28 free fermions in a polyomino of 14 squares

· A · · · ·
· B C · D ·
E F G H I J
K · L · · ·
· · M N · ·

A to N are unit squares. Spinless fermions fill the lowest 28 levels λₙ of the continuum −∇² in their union, which has hard walls. Bound each level and the total energy. Which level is sin πx sin πy?

Bounds are rounded outwards (lower ones down, upper ones up). Gaps and percentages come from the printed bounds.

With area 14, the Li–Yau bound on the sum is 2π×28²/14 ≥ 351.8. Cutting the region into rectangles, and freeing each side that isn't entirely wall, lowers every level. A rectangle's levels are π² times the sum of (half-waves/length)² along x and y:

piece | size | hard on | levels/π²
A, D | 1×1 | left, right, top | 1 + (1/2)² = 5/4; too high: 1 + (3/2)² = 13/4
B | 1×1 | left | (1/2)² + 0 = 1/4; (1/2)² + 1 = 5/4; (3/2)² + 0 = 9/4; too high: (3/2)² + 1 = 13/4
CG | 1×2 | top | 0 + (1/4)² = 1/16; 0 + (3/4)² = 9/16; 1 + (1/4)² = 17/16; 0 + (5/4)² = 25/16; 1 + (3/4)² = 25/16; too high: 1 + (5/4)² = 41/16
EK | 1×2 | left, bottom, top | (1/2)² + (1/2)² = 1/2; (1/2)² + 1 = 5/4; (1/2)² + (3/2)² = 5/2; (3/2)² + (1/2)² = 5/2; too high: (3/2)² + 1 = 13/4
F | 1×1 | bottom | 0 + (1/2)² = 1/4; 1 + (1/2)² = 5/4; 0 + (3/2)² = 9/4; too high: 1 + (3/2)² = 13/4
H | 1×1 | bottom, top | 0 + 1 = 1; 1 + 1 = 2; too high: 0 + 2² = 4
IJ | 2×1 | right, bottom | (1/4)² + (1/2)² = 5/16; (3/4)² + (1/2)² = 13/16; (5/4)² + (1/2)² = 29/16; (1/4)² + (3/2)² = 37/16; too high: (3/4)² + (3/2)² = 45/16
L | 1×1 | left, right | 1 + 0 = 1; 1 + 1 = 2; too high: 2² + 0 = 4
MN | 2×1 | left, right, bottom | (1/2)² + (1/2)² = 1/2; 1 + (1/2)² = 5/4; (1/2)² + (3/2)² = 5/2; (3/2)² + (1/2)² = 5/2; too high: 1 + (3/2)² = 13/4

Hard partitions raise every level:

piece | size | levels/π²
A, D, L | 1×1 | 1 + 1 = 2; too high: 1 + 2² = 5
BCFG | 2×2 | (1/2)² + (1/2)² = 1/2; (1/2)² + 1 = 5/4; 1 + (1/2)² = 5/4; 1 + 1 = 2; (1/2)² + (3/2)² = 5/2; (3/2)² + (1/2)² = 5/2; 1 + (3/2)² = 13/4; (3/2)² + 1 = 13/4; (1/2)² + 2² = 17/4; 2² + (1/2)² = 17/4; too high: (3/2)² + (3/2)² = 9/2
EK | 1×2 | 1 + (1/2)² = 5/4; 1 + 1 = 2; 1 + (3/2)² = 13/4; 2² + (1/2)² = 17/4; too high: 1 + 2² = 5
HIJ | 3×1 | (1/3)² + 1 = 10/9; (2/3)² + 1 = 13/9; 1 + 1 = 2; (4/3)² + 1 = 25/9; (5/3)² + 1 = 34/9; (1/3)² + 2² = 37/9; (2/3)² + 2² = 40/9; too high: 1 + 2² = 5
MN | 2×1 | (1/2)² + 1 = 5/4; 1 + 1 = 2; (3/2)² + 1 = 13/4; (1/2)² + 2² = 17/4; too high: 1 + 2² = 5

Crouzeix–Raviart levels μₙ on triangles of diameter at most h give 1/λₙ ≤ 1/μₙ + (0.1893h)² (Liu). This proves λ₃₂ ≥ 41.4, which lets the Lehmann–Goerisch method turn 31 piecewise polynomial Ritz functions into lower bounds. Level by level, there are four lower bounds and two upper ones:

n | ≥ cut | ≥ enclosing 6×5 box | ≥ Liu | ≥ Lehmann | ≤ Ritz | ≤ partitioned
1 | 0.61 | 0.66 | 3.98 | 4.0187 | 4.0189 | 4.94
2 | 2.46 | 1.49 | 7.72 | 7.8157 | 7.8158 | 10.97
3 | 2.46 | 1.85 | 8.20 | 8.2978 | 8.2979 | 12.34
4 | 3.08 | 2.67 | 9.01 | 9.1123 | 9.1125 | 12.34
5 | 4.93 | 2.86 | 9.53 | 9.6261 | 9.6263 | 12.34
6 | 4.93 | 3.82 | 11.57 | 11.6681 | 11.6682 | 12.34
7 | 5.55 | 4.04 | 12.26 | 12.3569 | 12.3570 | 14.26
8 | 8.01 | 4.64 | 13.10 | 13.2081 | 13.2082 | 19.74
9 | 9.86 | 4.78 | 14.64 | 14.7381 | 14.7383 | 19.74
10 | 9.86 | 5.96 | 15.14 | 15.2433 | 15.2434 | 19.74
11 | 10.48 | 6.02 | 16.57 | 16.6983 | 16.6984 | 19.74
12 | 12.33 | 6.59 | 17.02 | 17.1505 | 17.1506 | 19.74
13 | 12.33 | 7.24 | 17.71 | 17.8508 | 17.8509 | 19.74
14 | 12.33 | 7.41 | 19.60 | 19.7392 | 19.7393 | 19.74
15 | 12.33 | 7.93 | 20.91 | 21.1226 | 21.1227 | 24.68
16 | 12.33 | 8.43 | 21.69 | 21.9363 | 21.9365 | 24.68
17 | 12.33 | 8.78 | 24.05 | 24.3209 | 24.3211 | 27.42
18 | 15.42 | 10.14 | 24.33 | 24.6380 | 24.6382 | 32.08
19 | 15.42 | 10.26 | 27.54 | 27.8838 | 27.8841 | 32.08
20 | 17.88 | 10.40 | 28.19 | 28.5387 | 28.5390 | 32.08
21 | 19.73 | 10.70 | 28.90 | 29.2805 | 29.2809 | 32.08
22 | 19.73 | 10.96 | 29.65 | 30.0937 | 30.0942 | 37.29
23 | 22.20 | 11.44 | 30.70 | 31.1665 | 31.1672 | 40.58
24 | 22.20 | 12.33 | 31.17 | 31.6602 | 31.6609 | 41.95
25 | 22.82 | 13.17 | 33.31 | 33.8948 | 33.8960 | 41.95
26 | 24.67 | 13.42 | 34.40 | 35.0162 | 35.0177 | 41.95
27 | 24.67 | 13.82 | 35.55 | 36.1940 | 36.1959 | 41.95
28 | 24.67 | 14.25 | 37.40 | 38.1294 | 38.1336 | 43.87

Below, bracketing sums the cut and partitioned columns, and the finer Liu row and the last row sum theirs. The other rows are separate runs. Rows with a polynomial degree use Lehmann–Goerisch and Ritz, on meshes that are plain or graded towards the re-entrant corners. Liu's totals are compared with the last upper bound.

method | size | total ≥ | total ≤ | gap/upper | time
bracketing | 10 and 7 pieces | 365 | 713 | 49% | –
Liu, h = 0.35 | 616 edges | 500.8 | – | 15% | 0.1 s
Liu, h = 0.088 | 10528 edges | 583.8 | – | 1.3% | 2.5 s
degree 2 | 169 functions | no bound, as Ritz value 31 is 44.56 | 631.2 | – | 20 ms
degree 3 | 421 functions | 532 | 595 | 11% | 70 ms
degree 3, graded | 1339 functions | 563 | 593 | 5.1% | 0.2 s
degree 5, graded | 6481 functions | 591.399 | 591.414 | 0.0025% | 1.1 s

The function sin πx sin πy vanishes on every grid line, so 2π² = 19.739… is an exact level. Only the enclosure of λ₁₄ contains it, so it is that level, and simple. It has 14 nodal domains, which is all that Courant's theorem allows.